Free energy of the spin-½ Ising ferromagnet in a tilted field on the bilayer kagome lattice at T = 2

The infinite bilayer kagome lattice has sites A to F in each cell (x,y). The bonds are A–B, A–C, A–C(−1,0), A–E, A–E(0,−1), B–D, B–D(−1,0), B–F, B–F(0,−1), C–D, C–E, C–E(1,−1), D–F, D–F(1,−1), E–F and their translates, where a bare letter means cell 0. Each site has Pauli matrices X, Y, Z, and H is the sum of −ZᵢZⱼ over bonds and −Xᵢ − 2 Zᵢ over sites. Bound f = −T ln tr e^(−H/T) per site.

Bounds are rounded outwards (lower ones down, upper ones up). Gaps and their scale Δ come from the printed numbers, and Δ is rounded up.

Cover the lattice with copies of a tile of N sites. The product of their Gibbs states gives Nf ≤ −T ln tr e^(−H_tile/T) + ⟨cut bonds⟩ (Gibbs–Bogoliubov). For a lower bound, put bonds related by H's symmetries in one class, and divide each coupling in the tile by the share of its class that the tiles keep. H is then the mean of that tiling's symmetric images, and as f is concave in H, Nf is at least the scaled tile's free energy.

The tile 1 = A, 2 = B, 3 = C, 4 = D, 5 = E, 6 = F has the trace e^(10.7992) + e^(5.89) + e^(5.83) + 2e^(5.79) + 2e^(5.73) + … ≈ 51132, and the cut bonds add −5.578, so f ≤ −4.5437. Scaling 1–3, 2–4, 1–5, 3–5, 2–6, 4–6 by 2 makes the trace e^(13.71425) + e^(6.87) + e^(6.84) + 2e^(6.72) + 2e^(6.69) + … ≈ 909376, so f ≥ −4.5736.

Now order the sites by y, then x, then letter. Give each a shield, a few earlier sites, and let h be its bonds to earlier sites plus its field. By strong subadditivity, f is at least the mean over sites of ⟨h⟩ − T[S(site and shield) − S(shield)]. Each term alone is at least −T ln λmax(R), where R is e^(−h/T) traced over the site.
A has the earlier neighbours C(−1,0), E(0,−1), and R has eigenvalues 2.255, 3.386 (×2), 7.985. Its shield then grows by E(1,−1), D(−1,0).
B has the earlier neighbours A, D(−1,0), F(0,−1), and R has eigenvalues 2.521 (×4), 5.066 (×3), 12.88. Its shield then grows by F(1,−1).
C has the earlier neighbours A, E(1,−1), and R has eigenvalues 2.255, 3.386 (×2), 7.985. Its shield then grows by B, F(1,−1).
D has the earlier neighbours C, B, F(1,−1), and R has eigenvalues 2.521 (×4), 5.066 (×3), 12.88. Its shield then grows by F(2,−1).
E has the earlier neighbours C, A, and R has eigenvalues 2.255, 3.386 (×2), 7.985. Its shield then grows by D, B.
F has the earlier neighbours E, D, B, and R has eigenvalues 2.521 (×4), 5.066 (×3), 12.88. Its shield then grows by F(−1,0).
So −(1/3) ln(7.985 × 12.88 × 7.985 × 12.88 × 7.985 × 12.88) gives f ≥ −4.64. The Markov entropy decomposition instead minimizes that mean over density matrices that agree wherever their images under H's symmetries overlap, with shields grown to k sites. Its gap to the best tiling's f ≤ −4.5437 is given relative to Δ = 3.19, the most that the best lower bound lets f lie below −T ln 2.
k | unknown averages | f ≥ | gap/Δ | time
2 | 124 | −4.5733 | 0.93% | 0.4 s
3 | 289 | −4.5733 | 0.93% | 0.8 s
4 | 1677 | −4.5733 | 0.93% | 18 s

These are some uncertified averages in the density matrices that attain those bounds, with a dash where none of them holds the sites.
average | k = 2 | k = 3 | k = 4
⟨ZZ⟩ on A, B | 0.976 | 0.976 | 0.976
⟨ZZ⟩ on A, C | 0.976 | 0.976 | 0.976
⟨X⟩ on A | 0.143 | 0.143 | 0.143
⟨Z⟩ on A | 0.988 | 0.988 | 0.988
⟨ZZ⟩ on A, E(1,−1) | 0.979 | 0.976 | 0.976
⟨ZZ⟩ on C(−1,0), E(1,−1) | – | 0.977 | 0.976
⟨ZZ⟩ on E(0,−1), E(1,−1) | – | 0.977 | 0.976
⟨ZZ⟩ on A, D(−1,0) | 0.978 | 0.976 | 0.976
⟨ZZ⟩ on E(1,−1), B | – | 0.977 | 0.976

For comparison, the high-temperature series −T ln 2 − (15/4)T⁻¹ − (32/3)T⁻² − (303/8)T⁻³ is no bound. It is set beside the bounds on f here.
T | k = 2 ≥ | tiles ≤ | series
8 | −6.343 | −6.186 | −6.255
4 | −4.721 | −4.544 | −4.969
2 | −4.574 | −4.543 | −10.662
1 | −4.572 | −4.559 | −52.985
1/2 | −4.572 | −4.560 | −353.513